LiHe⁴⁺ at a bond length of 1.5 in a magnetic field of 6: finding a lower bound with a short, complete proof

An electron moves around two fixed nuclei on the z axis: A, of charge 3, at z = −0.75, and B, of charge 2, at z = 0.75. Its distances are a from A, b from B and ρ from the axis. A magnetic field of strength 6 is parallel to z. In the symmetric gauge, and with spin left out, it adds 6²/8 times the squared distance from the axis. E is the lowest level with angular momentum 0 about the z axis. In atomic units, without the constant Coulomb energy between A and B,
  H = −∇²/2 + V, with V = −3/a − 2/b + 9ρ²/2.
A large variational calculation gives a computed E, which guides the searches but is not used in the proofs. The task is to prove a lower bound without a basis set, and to find an upper bound.

Use the prolate spheroidal coordinates λ = 2(a + b)/3 and μ = 2(a − b)/3, and let p = λ² − μ², so that λ ≥ 1, −1 ≤ μ ≤ 1 and V = 81(1 − μ²)(λ² − 1)/32 − 20λ/(3p) + 4μ/(3p). The lowest state is unique and has no nodes, so it is a function of λ and μ. With Δ = ∇²,
  |∇λ|² = 16(λ² − 1)/(9p), |∇μ|² = 16(1 − μ²)/(9p), ∇λ·∇μ = 0, Δλ = 32λ/(9p), Δμ = −32μ/(9p).

The local energy of φ = exp(−S) is
  W = Hφ/φ = V + ΔS/2 − |∇S|²/2.
For any state ψ of this form, integration by parts gives ⟨ψ|H − W|ψ⟩ = ∫|∇ψ − ψ∇φ/φ|²/2 ≥ 0, so E ≥ inf W (Barta's inequality). Here S must be finite inside the region. It may have cusps, but no kink across a surface, which would add a delta function to W. To be checked by hand, the proof must be short, so allow at most 30 terms in the numerator of W minus a constant, as one fraction in λ and μ. Limits are for ε → 0⁺. Proved bounds are rounded outwards, the window comes from the printed bounds, and its percentage is rounded up.

A beam search adds simple terms to S one at a time, within that limit, with constants sized from the variational calculation. At each step it keeps up to three forms of S, judged by their gap to the computed E and the length of the numerator, and in all it tries about 250. The steps below retrace the start of the winning form, and show in hindsight that all but the last fall short of the final bound. Each new term is compared with others that are picked afterwards, from those that do clearly worse, or from the best few of those that are too long for the search.

Start with S = αλ + βμ, for which
  W = −8α²(λ² − 1)/(9p) − 8β²(1 − μ²)/(9p) + 81(1 − μ²)(λ² − 1)/32 + 4(4α − 15)λ/(9p) + 4(3 − 4β)μ/(9p).
A search over simple configurations finds a few that bound inf W from above.
  At λ = 1.2, μ = 1 (on the axis, 0.15 from B), W is W₁ = −8α²/9 + 160α/33 − 400β/99 − 500/33.
  At λ = 1.2, μ = −1 (on the axis, 0.15 from A), W is W₂ = −8α²/9 + 160α/33 + 400β/99 − 700/33.
So inf W ≤ W₁/2 + W₂/2 = −8α²/9 + 160α/33 − 200/11 = −1400/121 − 8(11α − 30)²/1089. Whatever the coefficients, that is at most −11.5.

Some candidates for a term γf, with all the coefficients optimized (computed):
  f | terms in the numerator | best γ | inf W
  λ²(1 − μ²) | 15 | 0.41 | −7.5
  λμ² | 13 | −0.68 | −6.0
  ln(2 + λ² − μ²) | 31 | 1.8 | −7.2
  1/(1.5 + μ) | 30 | −0.81 | −8.1
  λ(1 − μ²)(λ² − 1)/(0.5 + λ) | 39 | 0.45 | −11.4
  μ/λ² | 17 | no gain (meaning under about 1% of what is left to gain)
Another candidate within the limit, 1/(3 − μ), does better at this step. But the winning form has f = λμ², for which Δf = 32(λ − 2λμ²)/(9p), so that S = αλ + βμ + γλμ².
The winning form has three more terms, μ³, μ² and λ²(1 − μ²), which raise inf W to about −5.30 (computed). But no short proof is found beyond this step, so stop here.
This step's optimum has α ≈ 3.10, β ≈ 0.784 and γ ≈ −0.681. To leave room to round the coefficients, aim for E ≥ −6.1. No short proof of that is found, nor of E ≥ −6.3, so settle for E ≥ −7. The best bound proved along the way is E ≥ −5.36, with S = 27λ/20 + 59μ/40 + 39λμ²/40 − μ³/4 − μ² + 7λ²(1 − μ²)/10, but its proof is not short enough to check by hand.

Round the coefficients to fractions one at a time, optimizing the rest again. Repeat with larger denominators, and keep the shortest proof found. With S = 13λ/4 + μ − 3λμ²/4,
  ∂S/∂λ = 13/4 − 3μ²/4
  ∂S/∂μ = 1 − 3λμ/2
  ΔS = 16(5λ − 2μ + 3λμ²)/(9p)
Multiply W + 7 by D = 288(λ² − μ²), which is positive, one part at a time:
  D(V + 7) = −1920λ + 384μ + 1287λ² − 1287μ² + 729λ⁴ − 729μ⁴ − 729λ⁴μ² + 729λ²μ⁴
  DΔS/2 = 1280λ − 512μ + 768λμ²
  D|∇S|²/2 = 16(13 − 3μ²)²(λ² − 1) + 64(1 − μ²)(2 − 3λμ)²
    = −2448 + 2704λ² − 768λμ + 992μ² − 672λ²μ² + 768λμ³ − 144μ⁴ − 432λ²μ⁴
  N = D(W + 7) = 2448 − 640λ − 128μ − 1417λ² + 768λμ − 2279μ² + 768λμ² + 729λ⁴ + 672λ²μ² − 768λμ³ − 585μ⁴ − 729λ⁴μ² + 1161λ²μ⁴
W is lowest near λ = 1.3, μ = −0.74, so try simple squares, including some that are small there, along with factors that can't be negative in any configuration, and choose among them by linear programming:
  N = 10(1 − μ²)(2 − λ²)²(48 + μ²) + 39(1 − μ²)(4 − 3λ)² + 53λ(1 − μ)(2 + 3μ)² + 72λ(1 − 2μ²)²(λ − μ) + 629μ⁴(λ² − 1)/2 + λ(1 − μ²)(6μ² + 3λ³ + 10λμ²) + 3(1 + 2λ²μ² + λ²μ⁴)(1 − μ)/4 + (1 + μ)(409 + 6λμ² + 3λμ⁴)(λ − 1)/4 + (1 − μ²)²(22 + 27λ + 9λ² + 40λ⁴)/4 + 1155λ(1 − μ²)²(λ + μ)/4 + 236(1 − μ²)(λ² − 1)(λ² − μ²) + 25(λ + μ)(λ − 1)
In the final forms, every term is a product of squares and of factors that are nonnegative in the allowed ranges, so W ≥ −7 everywhere, and E ≥ −7.

For an upper bound, try ψ = P exp(−S), with S = αλ and P a polynomial. With the parameters optimized (computed), a constant polynomial gives −3.36. Add up to three more terms, one at a time, for as long as each closes at least 5% of the gap to the computed E and leaves the working short.
For the first of them, 11 candidates are tried. The best, and a few of those that do clearly worse, would give:
  λ: −3.39
  λ³: −3.39
  μ³: −3.80
  λ²μ²: −4.09
Keep λ²μ².
The other 10 are tried for the next term, and are listed in the same way:
  μ²: −4.10
  μ: −4.74
  λ²: −4.09
  λ³: −4.10
  λμ: −4.83
Keep λμ.
The other nine are tried for the next term, and are listed in the same way:
  (1 − μ²)(λ² − 1): −4.83
  μ²: −4.84
  λ²: −4.83
  μ³: −4.96
Keep μ³.

Take S = 7λ/2 and P = 2 + 4λ²μ² − 3λμ − 3μ³. By the variational principle E ≤ ⟨WP² + |∇P|²/2⟩/⟨P²⟩, where ⟨X⟩ is the mean of X with weight exp(−2S). Here
  W = V + ΔS/2 − |∇S|²/2 = 98/(9p) − 81/32 − 4λ/(9p) + 4μ/(3p) − 98λ²/(9p) + 81λ²/32 + 81μ²/32 − 81λ²μ²/32
  P² = 4 − 12λμ − 12μ³ + 25λ²μ² + 18λμ⁴ − 24λ³μ³ + 9μ⁶ − 24λ²μ⁵ + 16λ⁴μ⁴
  |∇P|²/2 = (−72(μ² − 9μ⁴ + 9μ⁶) + 48λ(9μ² + 8μ³ − 9μ⁴) + 8λ²(9 − 144μ³ − 64μ⁴ + 144μ⁵) − 384λ³μ + 512λ⁴μ²)/(9p)
The volume element is proportional to λ² − μ², with μ from −1 to 1 and λ from 1 to ∞. Every integrand is then a polynomial times exp(−kλ), and the integrals Aₙ of λⁿ exp(−kλ) obey Aₙ = A₀ + nAₙ₋₁/k.
With the exact means, ⟨P²⟩ ≈ 22.03 and ⟨WP² + |∇P|²/2⟩ ≈ −109.1, which proves E ≤ −4.95.

Together, −7 ≤ E ≤ −4.95, a window of 2.05. The continuum starts at 3, so the state is bound, and the window is at most 26% of its binding energy.